Two-sided bounds on the ionization energies of disilane

Disilane, H₆Si₂, has the SMILES [SiH3][SiH3], whose order numbers its heavy atoms. The conformer taken has these (x, y, z) in Å and their images under x → −x and (y, z) → (−y, −z): Si1 (0, 0, −1.13), H on Si1 (1.20, 0.69, −1.65), H on Si1 (0, −1.39, −1.65). Ĥ is the Coulomb Hamiltonian of 10 electrons (24 more are frozen) in 9 orbitals: 2au² 6bu² 2bg² 6ag² 7ag² of Hartree–Fock (RHF) in cc-pVDZ, and the span of their 4 most occupied MP2 natural virtuals. Its rounded integrals define a finite-basis problem, not the continuum one. Energies are in eV, with totals counted from E(RHF) = −581.336 Eh. The Fock levels are 2au −13.68 (59% on H), 6bu −13.65 (59% on H), 2bg −12.81 (68% on H), 6ag −12.78 (68% on H), 7ag −11.25, 7bu 6.73, 3au 6.74, 8ag 9.90 and 8bu 10.32. Percentages are uncertified weights of orbitals on atoms (all H together) and, below, of vectors in excitations i → a of the RHF determinant (only the largest are listed).

ψ is the lowest of 1374 ¹Ag states (in C₂h). Bound the vertical ionization energies I₁ ≤ I₂ ≤ …, counted within each symmetry, to ²Ag, ²Bg and ²Bu states of H₆Si₂⁺ in the same orbitals, with trial spaces of up to n + 1 holes and n particles (1h, 2h1p, …) and sharp floors under higher levels. Bounds are rounded outwards. Widths are taken from the printed bounds; other table entries, intermediate steps and diagnostics use unrounded values.

As exceptions, the intervals for I + ε and comparisons between bounds come from the printed numbers. In the tables, the Ritz value θ₁ is an upper bound, and so is rounded up.

A converged Temple bound fixes ψ's energy at −0.6500. Counted from there, Ritz values θ_j are upper bounds on I_j. Let W be the Gram matrix of their residuals, with W₁₁ = σ₁². Let β_m be level m + 1, rounded down after an untimed diagonalization and proved by a Cholesky factorization, so that I_(m+1) ≥ β_m. If θ_m < β_m, the eigenvalues of the m×m matrix θ_j δ_jk − W_jk/√((β_m − θ_j)(β_m − θ_k)) are lower bounds on I₁ to I_m (Lehmann; Temple for m = 1).

²Ag has 2212 states, beginning with 96% 7ag hole, 95% 6ag hole, 42% 6bu 2bg → 3au and 43% 6bu 7ag → 7bu, and β₁ = 12.32, β₂ = 23.12 and β₃ = 23.56. The bare 7ag hole has θ = 11.246 + 0.650, and 33% of its variance is from 2h1p terms; its largest part is 8.9% 6bu 7ag → 7bu. At 3h2p, θ₁ = 11.088, θ₂ = 12.352, W₁₁ = 0.7314, W₂₂ = 1.302 and |W₁₂| = 0.003242. Temple gives I₁ ≥ 11.088 − 0.7314/(12.32 − 11.088) ≈ 10.49. For m = 2 the diagonal is 11.088 − 0.7314/12.032 = 11.03 and 12.352 − 1.302/10.768 = 12.23, and the coupling 0.003242/√(12.032×10.768) = 0.000285, so I₁ ≥ 11.02 and I₂ ≥ 12.23.
space | size | ms | θ₁ | σ₁ | I₁ ≥ (m = 1) | I₁ ≥ (m = 2) | I₁ ≥ (m = 3) | I₂ without β₁
1h | 2 | 7 | 11.90 | 4.42 | −34.19 | 10.15 | – | [10.78, 13.44]
2h1p | 27 | 9 | 11.52 | 3.70 | −5.51 | 10.33 | – | [11.16, 12.92]
3h2p | 203 | 11 | 11.089 | 0.855 | 10.494 | 11.027 | −55.748 | [12.23, 12.36]
4h3p | 728 | 43 | 11.077 | 0.465 | 10.902 | 11.058 | 11.059 | [12.294, 12.332]
5h4p | 1484 | 310 | 11.0733 | 0.0663 | 11.0697 | 11.0729 | 11.0729 | [12.3229, 12.3242]
At 1h, m = 2 is 26 times as tight as Temple. At 3h2p, m = 3 is 110 times looser than Temple.

²Bg has 2188 states, beginning with 95% 2bg hole, 42% 2au 6ag → 7bu, 49% 6bu 7ag → 3au and 43% 2au 7ag → 7bu, and β₁ = 23.10, β₂ = 23.51 and β₃ = 23.76. The bare 2bg hole has θ = 12.814 + 0.650, and 33% of its variance is from 2h1p terms; its largest part is 9.3% 2au 2bg → 3au. At 2h1p, Temple gives I₁ ≥ 12.955 − 4.234²/(23.10 − 12.955) ≈ 11.18.
space | size | ms | θ₁ | σ₁ | I₁ ≥ (m = 1) | I₁ ≥ (m = 2) | I₁ ≥ (m = 3)
1h | 1 | 4 | 13.47 | 5.07 | 10.80 | – | –
2h1p | 25 | 10 | 12.96 | 4.23 | 11.18 | – | –
3h2p | 199 | 12 | 12.39 | 1.14 | 12.26 | −82.70 | −208
4h3p | 719 | 43 | 12.365 | 0.643 | 12.325 | 12.327 | 12.327
5h4p | 1469 | 300 | 12.3573 | 0.112 | 12.3561 | 12.3561 | 12.3561
6h5p | 1989 | 700 | 12.3572 | 0.0462 | 12.3569 | 12.3569 | 12.3569
At 3h2p, m = 3 is 1700 times looser than Temple.

²Bu has 2212 states, beginning with 94% 6bu hole, 77% 7ag² → 7bu, 24% 6ag 7ag → 7bu and 42% 6ag 7ag → 7bu, and β₁ = 22.21, β₂ = 22.54 and β₃ = 22.68. The bare 6bu hole has θ = 13.655 + 0.650, and 31% of its variance is from 2h1p terms; its largest part is 7.0% 6ag 7ag → 8bu. At 2h1p, Temple gives I₁ ≥ 13.793 − 4.066²/(22.21 − 13.793) ≈ 11.82.
space | size | ms | θ₁ | σ₁ | I₁ ≥ (m = 1) | I₁ ≥ (m = 2) | I₁ ≥ (m = 3)
1h | 1 | 4 | 14.31 | 4.92 | 11.24 | – | –
2h1p | 27 | 10 | 13.80 | 4.07 | 11.82 | – | –
3h2p | 201 | 12 | 13.27 | 1.08 | 13.13 | −66.08 | –
4h3p | 731 | 44 | 13.242 | 0.593 | 13.201 | 13.202 | 13.203
5h4p | 1481 | 310 | 13.2351 | 0.101 | 13.2339 | 13.2339 | 13.2340
6h5p | 2011 | 710 | 13.2350 | 0.0405 | 13.2347 | 13.2347 | 13.2347
At 3h2p, m = 2 is 570 times looser than Temple.

The best bounds, including those from β, compare with Koopmans' theorem (ε is the Fock level, as rounded) as follows, for the distinct tabulated levels enclosed to within 2 eV:
state | largest part | I | width/I | Koopmans' −ε | I + ε
1 ²Ag | 96% 7ag hole | [11.0729, 11.0733] | 0.0036% | 11.25 | [−0.1771, −0.1767]
2 ²Ag | 95% 6ag hole | [12.3229, 12.3242] | 0.011% | 12.78 | [−0.4571, −0.4558]
1 ²Bg | 95% 2bg hole | [12.3569, 12.3572] | 0.0024% | 12.81 | [−0.4531, −0.4528]
1 ²Bu | 94% 6bu hole | [13.2347, 13.2350] | 0.0023% | 13.65 | [−0.4153, −0.4150]